Temple's bound for H₆⁵⁺ as a piece of the triangular lattice

Nuclei 1–6, each of charge 1, are fixed in the xy plane at (0,0), (1,1), (3,1), (5,1), (6,0) and (7,1), with x in units of 1 and y in units of √3. An electron in ℝ³, at distances r₁, …, r₆ from them, has H = −½Δ − 1/r₁ − … − 1/r₆ in atomic units. We enclose its ground energy E from a trial function's mean ⟨H⟩ and variance σ².

Bounds are rounded outwards (lower ones down, upper ones up), and gaps come from the printed numbers. Each basis's ⟨H⟩ and Eckart's numerator are rounded up, and ρ and Eckart's denominator down.

The point group is Cs, and no two sites are equivalent. The distances, which the sums use unrounded, are
site | to 1 | to 2 | to 3 | to 4 | to 5 | to 6 | others' charge/distance, summed | ⟨H⟩ in its 1s orbital
1 | 0 | 2 | 3.46 | 5.29 | 6 | 7.21 | 1.28 | −1.75
2 | 2 | 0 | 2 | 4 | 5.29 | 6 | 1.61 | −2.05
3 | 3.46 | 2 | 0 | 2 | 3.46 | 4 | 1.83 | −2.27
4 | 5.29 | 4 | 2 | 0 | 2 | 2 | 1.94 | −2.36
5 | 6 | 5.29 | 3.46 | 2 | 0 | 2 | 1.64 | −2.09
6 | 7.21 | 6 | 4 | 2 | 2 | 0 | 1.56 | −2.00

The ground state has no node, so the group leaves it unchanged, and all trial functions below are invariant too. If ρ is at most the next level of that symmetry, then ⟨(H−E)(H−ρ)⟩ ≥ 0, so E ≥ ⟨H⟩ − σ²/(ρ − ⟨H⟩) once ⟨H⟩ < ρ. Birman–Schwinger with N Sturmian shells on each of the 6 sites and a bounded tail certifies these floors under the first three such levels:
N | lowest | second | third | time
2 | −3.71 | −3.66 | −3.59 | 30 ms
4 | −2.74 | −2.52 | −2.34 | 50 ms
6 | −2.57 | −2.33 | −2.09 | 0.1 s
8 | −2.53 | −2.29 | −2.02 | 0.7 s
10 | −2.521 | −2.272 | −1.996 | 3.4 s
So take ρ = −2.28.

As a first trial function u, add up
2e^(−1.2r₂²);
6e^(−1.2r₃²);
3e^(−0.15r₄²) + 10e^(−1.2r₄²);
4e^(−1.2r₅²);
4e^(−1.2r₆²).
With T = −½Δ and V = T − H, normalized u has ⟨T⟩ = 0.611, ⟨V⟩ = 3.034, ‖Tu‖² = 1.326, 2⟨Tu,Vu⟩ = 5.307 and ⟨V²⟩ = 10.502. So ⟨H⟩ is in [−2.423, −2.422] and σ² = ‖Hu‖² − ⟨H⟩² ≈ 1.326 − 5.307 + 10.502 − 5.871, from unrounded integrals, is at most 0.651, which gives E ≥ −2.423 − 0.651/0.142 ≥ −7.01.

Now give each site Gaussians with exponents 0.03×2.5ʲ, j = 0–31 for s, 1–10 for p, 1–6 for d and 2–4 for f, and keep their combinations of that symmetry; the interval integrals take 19 s. Temple uses the Ritz vector, and Lehmann's bound is Temple's maximized over the basis, which grows in j or in angular momentum, whichever gives the smaller σ². The split is the percentage of σ² within 0.1 of a site, from 0.1 to 1, and beyond 1 (uncertified).
basis | size | ⟨H⟩ | σ² ≤ | split | Temple | Lehmann | its gap/(−E)
s, j≤3 | 24 | −2.444 | 0.485 | 35/53/12 | −5.41 | −5.26 | 112%
s, j≤6 | 42 | −2.496 | 0.289 | 77/18/5 | −3.84 | −3.70 | 48%
s, j≤10 | 66 | −2.497 | 0.0806 | 61/21/18 | −2.87 | −2.84 | 14%
s, j≤15 | 96 | −2.497 | 0.0363 | 15/45/40 | −2.67 | −2.64 | 5.7%
sp, j≤15 | 216 | −2.5117 | 0.00986 | 55/29/16 | −2.555 | −2.550 | 1.5%
sp, j≤20 | 246 | −2.5117 | 0.00517 | 14/55/31 | −2.535 | −2.530 | 0.73%
spd, j≤20 | 354 | −2.51248 | 0.000673 | 79/12/9 | −2.5154 | −2.5152 | 0.11%
spd, j≤25 | 384 | −2.512489 | 0.000220 | 36/37/27 | −2.51344 | −2.51318 | 0.028%
spdf, j≤25 | 456 | −2.512499 | 9.85×10⁻⁵ | 65/22/13 | −2.51293 | −2.51283 | 0.013%
spdf, j≤31 | 492 | −2.512499 | 4.89×10⁻⁵ | 29/44/27 | −2.51271 | −2.51262 | 0.0048%
In the last row Temple's bound is 4.89×10⁻⁵/0.232 ≈ 0.00021 under ⟨H⟩, and beats the Sturmian floor −2.521.

Raising the top exponent from 7.3 to 286 divides σ² by 3.6 and lifts Temple's bound by 0.97, while the unrounded ⟨H⟩ moves by 0.001. A missing cusp costs variance in proportion to (charge × ψ)² at the site. The best ψ has |ψ| = 0.021 at {1}, |ψ| = 0.091 at {2}, |ψ| = 0.31 at {3}, |ψ| = 0.51 at {4}, |ψ| = 0.26 at {5} and |ψ| = 0.21 at {6}, which, counting every site, predicts shares of <1%, 2%, 20%, 55%, 14% and 9%; within 0.1 of the sites, the row spd, j≤20 has <1%, 2%, 19%, 55%, 15% and 9% (rounded to total 100%).

Leaving out some of the 492 functions moves the two unrounded bounds as follows:
left out | ⟨H⟩ rises by | Lehmann falls by
j>10 | 6.4×10⁻⁶ | 0.20
exponents up to 0.075 | 6.4×10⁻⁷ | 4.9×10⁻⁶
p | 0.00081 | 0.020
d | 0.00051 | 0.012
f | 1.0×10⁻⁵ | 0.00036
those on {1} | 5.3×10⁻⁵ | 0.00037
those on {2} | 0.00079 | 0.0014
those on {3} | 0.0085 | 0.014
those on {4} | 0.026 | 0.32
those on {5} | 0.0073 | 0.022
those on {6} | 0.0042 | 0.016

The second level's floor from N = 4, −2.52, is under E itself and can't serve as ρ. With ρ = −2.33 from N = 6, Temple's last gap would be 0.00027 in place of 0.00021. Lehmann's method with two levels under ρ = −2 gives E ≥ −2.51256. Its floor for the second level of this symmetry, with the second Ritz value, puts that level in [−2.261441, −2.261359], which is [0.25105, 0.25121] above E. By Eckart's inequality, at most (⟨H⟩ − E)/(ρ − E) ≤ 6.1×10⁻⁵/0.232 ≤ 0.00027 of the last Ritz vector's squared norm lies outside the true state. Altogether −2.51256 ≤ E ≤ −2.512499.